Quantum Max Cut on a graph with 6 vertices and 7 edges

On 6 qubits, hᵢⱼ = (1 − SWAPᵢⱼ)/2 projects on a singlet. Bound the top eigenvalue λ of Σ hᵢⱼ over the 7 edges 1–2, 2–3, 2–6, 3–4, 4–5, 4–6, 5–6.

Bounds are rounded outwards (lower ones down, upper ones up). Percentages come from the printed bounds, and the share of λ that the matching achieves is rounded down.

Any state's score bounds λ from below. A maximum cut, {1,3,5,6} | {2,4}, misses 5–6, and scores 6/2 as a product state. Singlets on the matching 1–2, 3–4, 5–6 leave 1/4 on the other edges, and score 3 + 4/4 = 4.

From above, a star of d edges has Σh ≤ (d+1)/2, so the positive parts of 2⟨h⟩ − 1 form a fractional matching. Its dual, yᵢ + yⱼ ≥ 1 with y = 1 on {2,4,6} (0 elsewhere), gives λ ≤ (7 + 3)/2 = 5.

Squares of Hermitian operators are nonnegative, and expand by h² = h and {hᵢⱼ, hᵢₖ} = (hᵢⱼ + hᵢₖ − hⱼₖ)/2.
  (5 − 3(h₁₂ + h₂₆) − h₂₃)² = 25 − 15(h₁₂ + h₂₆) − 6h₂₃ − 1.5(h₁₃ + h₃₆) − 4.5h₁₆, weight 4
  (5 − 2h₂₃ − 4h₃₄)² = 25 − 12h₂₃ − 20h₃₄ − 4h₂₄, weight 3
  (3 − 2(h₄₅ + h₄₆ + h₅₆))² = 9 − 6(h₄₅ + h₄₆ + h₅₆), weight 10
The weighted sum is ≥ 0, with constant 4×25 + 3×25 + 10×9 = 265. Dropping non-edges, each coefficient of −h should reach 60:
  1–2: 4×15 = 60
  2–3: 4×6 + 3×12 = 60
  2–6: 4×15 = 60
  3–4: 3×20 = 60
  4–5: 10×6 = 60
  4–6: 10×6 = 60
  5–6: 10×6 = 60
So λ ≤ 265/60 < 4.4167.

Diagonalization certifies 4.24985 ≤ λ ≤ 4.24986. Measured from the lower end, the stars are 18% off and these squares 3.9%. At level k of a hierarchy, a semidefinite program finds the best sum of squares of degree-k polynomials in Paulis or swaps:
  Pauli level 1 (15 moments): λ ≤ 5.7783, 36% off
  swap level 1 (60 moments): λ ≤ 4.2554, 0.13% off
  Pauli level 2 (60 moments): λ ≤ 4.24986, <0.001% off
  swap level 2 (75 moments, 0.2 s): λ ≤ 4.24986, <0.001% off

Uncertified ⟨h⟩ at swap level 1 (in brackets, the top eigenstate): 0.84 (0.84) on 1–2, 0.50 (0.50) on 2–3, 0.55 (0.53) on 2–6, 0.92 (0.93) on 3–4, 0.18 (0.15) on 4–5, 0.42 (0.42) on 4–6, 0.85 (0.88) on 5–6. The relaxation puts 4.007 on the 10 pairs within {1,2,3,4,6}, where a total spin ≥ 1/2 allows (5 − 1)(5 + 3)/8 = 4. That constraint alone gives 4.2547, closing 13% of the gap.

Total spin 3 scores 0. For each lower total spin S, the top eigenvalue, and its bound from swap level 1 with ⟨hS²⟩ = S(S+1)⟨h⟩ imposed:
  S = 2, irrep [5,1], dimension 6 − 1 = 5: x/2 ≈ 2.446, where x⁴ − 11x³ + 40x² − 54x + 22 = 0; bound 2.446
  S = 1, irrep [4,2], dimension 15 − 6 = 9: 3.999; bound 4.018
  S = 0, irrep [3,3], dimension 20 − 15 = 5: 4.250; bound 4.250
Only S = 0 has a bound reaching λ.

By the printed squares alone, the matching achieves 4/4.4167 ≥ 90.5% of λ.